Magnetization steps of spins 1/2 on a ring of 5 diamonds

All 15 sites have spin s = 1/2. H = Σ J Sᵢ·Sⱼ over 25 bonds:
J = 4 on 1–2, 1–3, 1–14, 1–15, 2–4, 3–4, 4–5, 4–6, 5–7, 6–7, 7–8, 7–9, 8–10, 9–10, 10–11, 10–12, 11–13, 12–13, 13–14, 13–15
J = 3 on 2–3, 5–6, 8–9, 11–12, 14–15
Bound the lowest energy E(S) of each total spin. With M the total Sᶻ, which M are provably the ground state's in H − hM?

Bounds on E(S) are rounded outwards (lower ones down, upper ones up). Gaps, steps and percentages come from the printed numbers.

The polarized state has E(15/2) = 20×1 + 5×0.75 = 23.75. A magnon Σ uᵢS⁻ᵢ lowers this by ε if εuᵢ = Σⱼ J sⱼ(uᵢ − uⱼ). Here Σⱼ J sⱼ is 8 on {1,4,7,10,13} and 5.5 on {2,3,5,6,8,9,11,12,14,15}, which leads to ε(ε − 7)⁵(ε − 12)(ε⁴ − 24ε³ + 184ε² − 480ε + 320)² = 0. The largest ε is 12. Magnons are bosons whose hard cores and SᶻSᶻ repulsion (J > 0) only raise the energy, so E(15/2 − k) ≥ 23.75 − 12k, and ε is the saturation field. A mode with this ε has u = 2 on {1,4,7,10,13} and −1 on {2,3,5,6,8,9,11,12,14,15}.

For S = 7/2, split H − 12M into solvable pieces and their symmetry images, whose minima add up to a lower bound. S(A) sums the spins on the sites A, and a ⊗ b → c gives the sizes of two spins and of their sum. M′ is a piece's own M:
  −5 S₂·S₃ is least at 1/2 ⊗ 1/2 → 1: 5×(−0.25) = −1.25; likewise S₅·S₆, S₈·S₉, S₁₁·S₁₂ and S₁₄·S₁₅
  2 S(1,2,3)² − 6M′ is least at spin 1/2: 2×0.75 − 6×(1/2) = −1.5 [10 images]
Bonds in several pieces get their full J: 2×4 − 5 = 3 on 2–3 (and bonds equivalent by symmetry). The pieces' fields total 2×6 = 12 on every site. Subtract the squares' s(s+1) terms, 45. The sum is −5×1.25 − 10×1.5 − 45 = −66.25, so at M = S, E(S) ≥ −66.25 + 12S.

A moment bound minimizes ⟨H⟩ requiring only ⟨O†O⟩ ≥ 0 for spin polynomials O of a given degree (at degree 3, scalars and vectors on connected sites), and that S² acts as S(S+1) in the moments used. From degree 2 it also uses two facts about a sector's lowest state: ⟨[H, Sᵢ·Sⱼ×Sₖ]⟩ = 0, and ⟨[O, [H, O]]⟩ ≥ 0 for O = Σ c Sᵢ·Sⱼ. At S = 7/2 the sizes are 8 (<0.1 s), 126 (0.2 s) and 232 (0.3 s) moments. Certified bounds on E(S), with the pieces retuned for each S:
S | multiplets | magnons ≥ | pieces ≥ | degree 1 ≥ | degree 2 ≥ | degree 3 ≥ | trial ≤
13/2 | 14 | 11.750 | 11.750 | −24.751 | 11.749 | 11.749 | 11.750
11/2 | 90 | −0.250 | −0.250 | −35.151 | 0.045 | 0.221 | 0.346
9/2 | 350 | −12.250 | −12.250 | −43.951 | −10.370 | −9.997 | −9.815
7/2 | 910 | −24.250 | −24.250 | −48.085 | −18.955 | −18.488 | −18.278
5/2 | 1638 | −36.250 | −30.000 | −45.809 | −25.490 | −25.378 | −25.342
3/2 | 2002 | −48.250 | −30.000 | −42.886 | −25.179 | −24.686 | −24.332
1/2 | 1430 | −60.250 | −30.000 | −39.151 | −24.487 | −24.059 | −23.776

Relative to the spectrum's width, about 23.75 + 25.342 = 49.092, the worst gaps to the trial energies are 74% for magnons (at S = 1/2), 13% for pieces (at S = 1/2), 74% for degree 1 (at S = 13/2), 1.7% for degree 2 (at S = 3/2) and 0.72% for degree 3 (at S = 3/2).

M = S is lowest wherever its trial energy − hS is below the lower bound − hS′ of every other spin S′. That proves these steps below saturation:
  M = 5/2 between h = 0 and −18.488 + 25.342 = 6.854
  M = 7/2 between h = −18.278 + 25.378 = 7.1 and −9.997 + 18.278 = 8.281
  M = 9/2 between h = −9.815 + 18.488 = 8.673 and 0.221 + 9.815 = 10.036
  M = 11/2 between h = 0.346 + 9.997 = 10.343 and 11.75 − 0.346 = 11.404
  M = 13/2 between h = 11.75 − 0.221 = 11.529 and 23.75 − 11.75 = 12
The widest of these, at 1/3 of the full M, spans 57% of the saturation field. With the upper and lower bounds swapped, the same test shows that S = 1/2 and 3/2 are never lowest at any h ≥ 0.